Torsional levels of 2,6-dichlorophenol

Let φ be the C–C–O–H dihedral angle of 2,6-dichlorophenol (SMILES Oc1c(Cl)cccc1Cl). In cm⁻¹, on 2π-periodic functions,

H = −F d²/dφ² + V, F = 20.4, V = 953 − 954 cos 2φ + cos 4φ.

V was fitted to MP2/def2-TZVP energies along a relaxed scan (rms error 1 cm⁻¹), and F to the inverse reduced moment of inertia; the rounded numbers define H. Let E₀ < E₁ < … be the levels whose states are even in φ and have period π. Bound the ground level E₀ and the spacings above it, and find what they prove about the shape of 2,6-dichlorophenol. All claims are about this model, not about experiment.

Bounds, including derived ones, the tabulated min U and any figure marked "at least", are rounded outwards (lower ones down, upper ones up). Percentages come from the printed numbers.

Between 0° and 90°, V peaks at 90° (1908.0). The well at 0° has V = 0.00 and V″ = 3800.0, so its harmonic quantum is √(2·20.4·3800.0) = 393.75 and its harmonic ground level 196.88.

For any S(φ), Barta's inequality with exp S gives E₀ ≥ min U, where U = V − 20.4(S″ + S′²). A cosine series S makes U a polynomial in cos 2φ, whose minimum is checked by Sturm's theorem.

S = 2.3 cos 2φ gives U ≈ 737.17 − 766.32 cos 2φ + 216.83 cos 4φ, with the minimum 181.80 at 14°.

S = 2.9288 cos 2φ − 0.1484 cos 4φ gives a U with the minima 190.55 at 0° and 190.55 at 22°.

S = 3.23398 cos 2φ − 0.26987 cos 4φ + 0.02144 cos 6φ gives a U with the minima 191.491 at 9° and 191.490 at 29°.

cosines in S | best min U found | distance to the upper bound 191.692915, relative to the zero-point energy 192 | time
1 | 181.7 | 5.2% | 70 ms
2 | 190.5 | 0.62% | 100 ms
3 | 191.49 | 0.11% | 200 ms
4 | 191.644 | 0.025% | 200 ms
6 | 191.6878 | 0.0027% | 400 ms
8 | 191.69196 | 0.00050% | 600 ms

Excited levels need another argument. Keep cos mφ for even m ≤ M. Within the omitted waves H ≥ 20.4m², and only the first 2 of them couple back, so a finite matrix bounds every level from below. That floor passes E₁ only from m ≈ √(913.1/20.4) = 6.7. The upper ends are Ritz values, and the results after this table use M = 20. Rows that would repeat the one above are left out.

M | E₀ | E₁ | time
8 | [191.65, 191.77] | [908.9, 917.5] | 4 ms
12 | [191.692909, 191.692936] | [913.0510, 913.0557] | 4 ms
16 | [191.692914, 191.692915] | [913.052091, 913.052092] | 6 ms

In this table Barta's bound with 4 cosines is passed at M = 8. The lowest harmonic level, 196.88, is too high by at least 5.1.

With E₁ in [913.052091, 913.052092], the spacing E₁ − E₀ is 721.35 to 721.36. The same truncation works in the other sectors, where the bounds are subtracted before rounding. Among sin mφ with even m, the lowest level is 372.36 to 372.37 above E₀. Among cos mφ with odd m, the lowest level is 2.1201×10⁻⁵ to 2.1202×10⁻⁵ above E₀. Among sin mφ with odd m, the lowest level is 372.35 to 372.36 above E₀. E₀ is about 1716.3 below the lowest peak, at 90°.

Gaps and ratios use the printed bounds unless stated. Intermediate decimals and uncertified values are each rounded from full precision.